Testing whether energies add for a particle on the 3-sphere

(a) A particle on the unit 3-sphere has H = −∇² + V with V = −cos θ − 2 cos³θ (ħ²/2m = 1), where θ is the angle from a pole. E₀ is its lowest energy. The ground state has no node, so work among functions of θ alone. Here ∇²ψ = ψ″ + 2ψ′ cot θ, with weight sin²θ. With c = cos θ ∈ [−1, 1], V = −2c³ − c. Let e₁ and e₂ be the corresponding energies with V replaced by V₁ = −2c³ and by V₂ = −c. Prove or refute the claim E₀ ≥ e₁ + e₂.
(b) As in (a), with V = −cos θ − 6 cos³θ (which becomes −6c³ − c) and V₁ = −6c³.
(c) As in (a), with V = −cos θ − 10 cos³θ (which becomes −10c³ − c) and V₁ = −10c³.

Bounds are rounded outwards (lower ones down, upper ones up). Percentages and bounds on e₁ + e₂ come from the rounded numbers as printed.

(a) Adding the two Hamiltonians counts the kinetic energy twice, so the claim is not automatic. For real W(θ), integrating ‖ψ′ + Wψ‖² by parts gives H = A†A + U, with A = d/dθ + W and U = V + div W − W², where div W = W′ + 2W cot θ. As A†A ≥ 0, H ≥ inf U, and a number lies under U if the difference can be written with no negative term.

For V₁. With W = (bc² + a) sin θ, U = b²c⁶ + (2ab − b²)c⁴ + (5b − 2)c³ + (a² − 2ab)c² + (3a − 2b)c − a², and inf U is largest near a = 0.267 and b = 0.391. For W = (2c²/5 + 4/15) sin θ,
  div W = 2c³ and W² = −4c⁶/25 − 4c⁴/75 + 32c²/225 + 16/225
  U = 4c⁶/25 + 4c⁴/75 − 32c²/225 − 16/225
  U + 80/729 = 4c⁶/25 + 4c⁴/75 − 32c²/225 + 704/18225 = (c² − 4/9)²(4c²/25 + 44/225) ≥ 0
so e₁ ≥ −80/729 > −0.110.

For V₂. With W = a sin θ, U = a²c² + (3a − 1)c − a², and inf U is largest near a = 0.319. For W = (1/3) sin θ,
  div W = c and W² = 1/9 − c²/9
  U = c²/9 − 1/9
  U + 1/9 = c²/9 ≥ 0
so e₂ ≥ −1/9 > −0.112.

For V. Take ψ = 1 + c/2, so that ψ′ = −(1/2) sin θ. Averaging over the normalized measure, ⟨cⁿ⁺²⟩/⟨cⁿ⟩ = (n + 1)/(n + 4) and odd moments vanish, so ⟨c²⟩ = 1/4 and ⟨c⁴⟩ = 1/8. Then
  norm = ⟨c²/4 + c + 1⟩ = 1/16 + 1 = 17/16
  kinetic = ⟨−c²/4 + 1/4⟩ = −1/16 + 1/4 = 3/16
  potential = ⟨−c⁵/2 − 2c⁴ − 9c³/4 − c² − c⟩ = −1/4 − 1/4 = −1/2
and E₀ ≤ (3/16 − 1/2)/(17/16) = −5/17 < −0.294.

So E₀ ≤ −0.294 < −0.222 ≤ e₁ + e₂, and the claim is false. Numerically (uncertified) e₁ ≈ −0.0875, e₂ ≈ −0.0819 and E₀ ≈ −0.3255, so the sum is off by 5.8% of the zero-point energy (2.67).

(b) For V₁. With W = (kc² + bc + a) sin θ, U = k²c⁶ + 2bkc⁵ + (2ak + b² − k²)c⁴ + (2ab − 2bk + 5k − 6)c³ + (a² − 2ak − b² + 4b)c² + (−2ab + 3a − 2k)c − a² − b, and inf U is largest near a = 0.774, b = 0.232 and k = 0.822. For W = (3c²/4 + c/4 + 3/4) sin θ,
  div W = 15c³/4 + c² + 3c/4 − 1/4 and W² = −9c⁶/16 − 3c⁵/8 − 5c⁴/8 + 5c²/8 + 3c/8 + 9/16
  U = 9c⁶/16 + 3c⁵/8 + 5c⁴/8 − 9c³/4 + 3c²/8 + 3c/8 − 13/16
  U + 14/15 = (c − 5/6)²[(9/16)c²(c + 7/6)² + (53/32)(c + 14/53)² + 977/30528] + (1/256)(c + 46/27)² + 6547/933120 ≥ 0
so e₁ ≥ −14/15 > −0.94.

For V₂. With W = a sin θ, U = a²c² + (3a − 1)c − a², and inf U is largest near a = 0.319. For W = (1/3) sin θ,
  div W = c and W² = 1/9 − c²/9
  U = c²/9 − 1/9
  U + 1/9 = c²/9 ≥ 0
so e₂ ≥ −1/9 > −0.12.

For V. Take ψ = 1 + 3c/2 + c², so that ψ′ = (−2c − 3/2) sin θ. Averaging over the normalized measure, ⟨cⁿ⁺²⟩/⟨cⁿ⟩ = (n + 1)/(n + 4) and odd moments vanish, so ⟨c²⟩ = 1/4, ⟨c⁴⟩ = 1/8 and ⟨c⁶⟩ = 5/64. Then
  norm = ⟨c⁴ + 3c³ + 17c²/4 + 3c + 1⟩ = 1/8 + 17/16 + 1 = 35/16
  kinetic = ⟨−4c⁴ − 6c³ + 7c²/4 + 6c + 9/4⟩ = −1/2 + 7/16 + 9/4 = 35/16
  potential = ⟨−6c⁷ − 18c⁶ − 53c⁵/2 − 21c⁴ − 41c³/4 − 3c² − c⟩ = −45/32 − 21/8 − 3/4 = −153/32
and E₀ ≤ (35/16 − 153/32)/(35/16) = −83/70 < −1.18.

So E₀ ≤ −1.18 < −1.06 ≤ e₁ + e₂, and the claim is false. Numerically (uncertified) e₁ ≈ −0.782, e₂ ≈ −0.082 and E₀ ≈ −1.274, so the sum is off by 7.2% of the zero-point energy (5.73).

(c) For V₁. With W = (kc² + bc + a) sin θ, U = k²c⁶ + 2bkc⁵ + (2ak + b² − k²)c⁴ + (2ab − 2bk + 5k − 10)c³ + (a² − 2ak − b² + 4b)c² + (−2ab + 3a − 2k)c − a² − b, and inf U is largest near a = 1.17, b = 0.849 and k = 0.667. For W = (c²/2 + 7c/6 + 1) sin θ,
  div W = 5c³/2 + 14c²/3 + 2c − 7/6 and W² = −c⁶/4 − 7c⁵/6 − 19c⁴/9 − 7c³/6 + 49c²/36 + 7c/3 + 1
  U = c⁶/4 + 7c⁵/6 + 19c⁴/9 − 19c³/3 + 119c²/36 − c/3 − 13/6
  U + 34/15 = (5/18)(c − 3/5)² + c²(c − 5/6)²[(1/4)(c + 19/6)² + 77/72] + c²(c − 53/72)² + c²/432 ≥ 0
so e₁ ≥ −34/15 > −2.267.

For V₂. With W = a sin θ, U = a²c² + (3a − 1)c − a², and inf U is largest near a = 0.319. For W = (1/3) sin θ,
  div W = c and W² = 1/9 − c²/9
  U = c²/9 − 1/9
  U + 1/9 = c²/9 ≥ 0
so e₂ ≥ −1/9 > −0.112.

For V. Take ψ = 1 + 5c/2 + 2c², so that ψ′ = (−4c − 5/2) sin θ. Averaging over the normalized measure, ⟨cⁿ⁺²⟩/⟨cⁿ⟩ = (n + 1)/(n + 4) and odd moments vanish, so ⟨c²⟩ = 1/4, ⟨c⁴⟩ = 1/8 and ⟨c⁶⟩ = 5/64. Then
  norm = ⟨4c⁴ + 10c³ + 41c²/4 + 5c + 1⟩ = 1/2 + 41/16 + 1 = 65/16
  kinetic = ⟨−16c⁴ − 20c³ + 39c²/4 + 20c + 25/4⟩ = −2 + 39/16 + 25/4 = 107/16
  potential = ⟨−40c⁷ − 100c⁶ − 213c⁵/2 − 60c⁴ − 81c³/4 − 5c² − c⟩ = −125/16 − 15/2 − 5/4 = −265/16
and E₀ ≤ (107/16 − 265/16)/(65/16) = −158/65 < −2.430.

So E₀ ≤ −2.430 < −2.379 ≤ e₁ + e₂, and the claim is false. Numerically (uncertified) e₁ ≈ −2.1002, e₂ ≈ −0.0819 and E₀ ≈ −2.7493, so the sum is off by 6.9% of the zero-point energy (8.25).